Bottom of the lowest band, from local energies, in a one-dimensional lattice with a centre of inversion

A particle in the infinite continuum has H = −∇² + V, where

V = 20 C₁ + 25 C₂ + 12 C₃
C₁ = cos 3x
C₂ = cos 5x
C₃ = cos 6x

Here x is the position times the lattice's wave number b, and energies are in units of ħ²b²/2m. Bound the least energy E₀, which is measured from V's mean.

Bounds are rounded outwards (lower ones down, upper ones up). Percentages come from the printed numbers.

Term by term V ≥ −(20×1 + 25×1 + 12×1) = −57, and subdividing the cell proves V ≥ v = −41. To improve on E₀ ≥ −41, write H = (∇ + ∇S)†·(∇ + ∇S) + ε, with S real and periodic. Here ε = V + ∇²S − |∇S|² is the local energy of exp(−S). The first term is nonnegative and annihilates exp(−S), so min ε ≤ E₀ ≤ max ε (Barta).

Build S from C₁, C₂ and C₃. Each symmetrized wave C below has −∇²C = tC, so its coefficient in ∇Cᵢ·∇Cⱼ is that in CᵢCⱼ times (tᵢ + tⱼ − t)/2.

wave | t | size at most
C₁ | 9 | 1
C₂ | 25 | 1
C₃ | 36 | 1
C₄ = cos x | 1 | 1
C₅ = cos 2x | 4 | 1
C₆ = cos 8x | 64 | 1
C₇ = cos 9x | 81 | 1
C₈ = cos 10x | 100 | 1
C₉ = cos 11x | 121 | 1
C₁₀ = cos 12x | 144 | 1

C₁² = 1/2 + (1/2) C₃, so |∇C₁|² = 9/2 − (9/2) C₃
C₁C₂ = (1/2) C₅ + (1/2) C₆, so ∇C₁·∇C₂ = (15/2) C₅ − (15/2) C₆
C₁C₃ = (1/2) C₁ + (1/2) C₇, so ∇C₁·∇C₃ = 9 C₁ − 9 C₇
C₂² = 1/2 + (1/2) C₈, so |∇C₂|² = 25/2 − (25/2) C₈
C₂C₃ = (1/2) C₄ + (1/2) C₉, so ∇C₂·∇C₃ = 15 C₄ − 15 C₉
C₃² = 1/2 + (1/2) C₁₀, so |∇C₃|² = 18 − 18 C₁₀

For S = s₁C₁ + s₂C₂ + s₃C₃, ε has mean −4.5 s₁² − 12.5 s₂² − 18 s₃², and its terms include C₁ times 20 − 9 s₁ − 18 s₁s₃, C₂ times 25 − 25 s₂ and C₃ times 12 − 36 s₃ + 4.5 s₁².

The coefficients 20/9, 1 and 1/3 would make ∇²S cancel V. Tuned for a term-by-term estimate, S = 0.57 C₁ + 0.37 C₃ gives
ε = −3.92625 + 11.0738 C₁ + 25 C₂ + 0.14205 C₃ + 3.7962 C₇ + 2.4642 C₁₀.
The waves add up to at most 42.48 in size, so E₀ ≥ −46.5, which is no better than v.

Tuned for the true minimum, S = 0.34 C₁ + 0.59 C₂ + 0.11 C₃ gives
ε = −5.08925 + 16.2668 C₁ + 10.25 C₂ + 8.5602 C₃ − 1.947 C₄ − 3.009 C₅ + 3.009 C₆ + 0.6732 C₇ + 4.35125 C₈ + 1.947 C₉ + 0.2178 C₁₀.
Subdivision proves −23.4 ≤ ε ≤ 36 everywhere.

Since min ε is concave in S, it can be maximized numerically, and then proved by subdivision. The listed waves join S in order of their terms' sizes in the last ε above. The shortfall is measured from the upper end of −20.622 ≤ E₀ ≤ −20.621, which Ritz's method and a Schur complement give in 54 fully symmetric functions (the ground state is positive, so it has that symmetry).

waves in S | rounded coefficients of C₁, C₂, C₃ | E₀ ≥ | relative shortfall | time
C₁, C₂ and C₃ | 0.33, 0.59, 0.10 | −23.30 | 13% | 7 ms
+ C₅, C₈ | 0.30, 0.77, 0.15 | −21.52 | 4.4% | 7 ms
+ C₄, C₆, C₉ | 0.92, 0.64, 0.10 | −21.13 | 2.5% | 26 ms
+ C₇, C₁₀ | 0.96, 0.66, 0.083 | −21.09 | 2.3% | 25 ms

Add one wave to C₁, C₂ and C₃ and optimize again, for six of the seven others. C₄ with a rounded coefficient of −2.7 gives E₀ ≥ −22.65 (removing 24% of the shortfall), C₅ with −0.86 gives −23.07 (8.6%), C₈ with 0.044 gives −21.54 (66%) and C₉ with 0.014 gives −22.87 (16%). C₆ and C₇ each remove little or nothing.

Second-order perturbation theory gives −20²×(1/2)/9 − 25²×(1/2)/25 − 12²×(1/2)/36 ≈ −36.72, which is provably too low, by about 78% of |E₀|.